40 spins with all-to-all anisotropic exchange: bounds from sums of squares

40 spins ½ in a fully symmetric state have ferromagnetic couplings along x and antiferromagnetic ones along y, in a field (0, 0, 100). On the 41 states of S = 20, with [S_x, S_y] = iS_z,
H = −2 S_x² + S_y² − 100 S_z.
Bound the lowest eigenvalue E.

Bounds are rounded outwards (lower ones down, upper ones up). Gaps and percentages come from the printed numbers, unless stated otherwise.

A coherent state along the unit vector n has ⟨S_x²⟩ = 390 n_x² + 10, so ⟨H⟩ = −780 n_x² + 390 n_y² − 2000 n_z − 10. At n = (0, 0, 1), E ≤ −2010.0. At the unrounded minimum the curvatures of ⟨H⟩/S are 22.00 and 139.0, so harmonic fluctuations would lower its −2010.00 by (√139.0 − √22.00)²/4, to −2022.60 (uncertified). With m the projection on the unrounded best n, the states m = 19 and 18 lie 80.5 and 162 above m = 20, and |⟨20|H|18⟩| ≈ 41.9. Mixing m ≥ 18 gives E ≤ −2020.19, m ≥ 16 gives E ≤ −2022.01 and m ≥ 12 gives E ≤ −2022.35.

Berezin–Lieb. H is an integral over coherent-state projectors, which resolve the identity, of a function found by S_x → 21 n_x and S_x² → 21·21.5 n_x² − 10.5. So E is at least that function's minimum on the sphere. The function is −903 n_x² + 451.5 n_y² − 2100 n_z + 10.5. Adding 1051.995 (n² − 1) and completing squares, E ≥ 10.5 − 1051.995 − 1050²/1051.995 ≥ −2089.6.

Real squares. Adding 2.44 times the Casimir S_x² + S_y² + S_z² = 420 gives H + 1024.8 = 0.44 S_x² + 3.44 S_y² + 2.44 S_z² − 100 S_z. Completing each square, E ≥ −1024.8 − 50²/2.44 ≥ −2049.4. Equality would need the sharp values S_x = 0, S_y = 0 and S_z ≈ 20.5, against ΔS_x ΔS_y ≥ |⟨S_z⟩|/2 ≈ 10.25.

Complex squares are positive too, and bring in the commutators:
A = 0.5 S_x + 1.32 iS_y, A†A = 0.25 S_x² + 1.7424 S_y² − 0.66 S_z,
B = 2.5 S_z − 49.34, B†B = 6.25 S_z² − 246.7 S_z + 2434.4356.
With 2.5 times the Casimir,
H + 1050 = 0.5 S_x² + 3.5 S_y² + 2.5 S_z² − 100 S_z = A†A/0.5 + B†B/2.5 + r S_y² − 49.34²/2.5,
where r = 3.5 − 1.32²/0.5 ≈ 0.015 > 0. So E ≥ −1050 − 49.34²/2.5 ≥ −2023.78.

Diagonalization gives E ≤ −2022.3575, which is about 12.4 below the best coherent state's −2010.00. Gaps are shares of that 12.4. The ground state's unrounded moments give ⟨A†A/0.5⟩ ≈ 0.20, ⟨B†B/2.5⟩ ≈ 1.1 and ⟨r S_y²⟩ ≈ 0.064. The harmonic estimate is too low by 2.0%. The best sums of squares of polynomials of degree d in the spin give these bounds, beside the (uncertified) moments of their dual solutions. Each row has its own certificate, which isn't printed, so d = 1 can beat the rounded squares above.
d | operators | E ≥ | gap | ⟨S_x²⟩ | ⟨S_y²⟩ | ⟨S_z²⟩ | ⟨S_z⟩ | time
1 | 4 | −2023.7169 | 11% | 26.17 | 3.73 | 390.10 | 19.75 | 20 ms
2 | 9 | −2022.3578 | 0.0024% | 23.27 | 4.22 | 392.51 | 19.80 | 50 ms
exact | – | −2022.3576 | – | 23.27 | 4.22 | 392.51 | 19.80 | –

For other spins, with the linear terms multiplied by S/20, the energy, that scale and each method's gap are below. The row S = 20 uses the figures above, and the others unrounded ones.
S | E ≤ | scale | Berezin–Lieb | real squares | d = 1 | d = 2
5 | −130.0 | 2.52 | 678% | 274% | 41% | ≤0.01%
10 | −510.7 | 5.73 | 590% | 239% | 21% | ≤0.01%
20 | −2022.3 | 12.4 | 542% | 218% | 11% | 0.0024%
40 | −8045.7 | 25.8 | 519% | 208% | 5.7% | ≤0.01%
80 | −32092.8 | 52.8 | 505% | 202% | 2.9% | ≤0.01%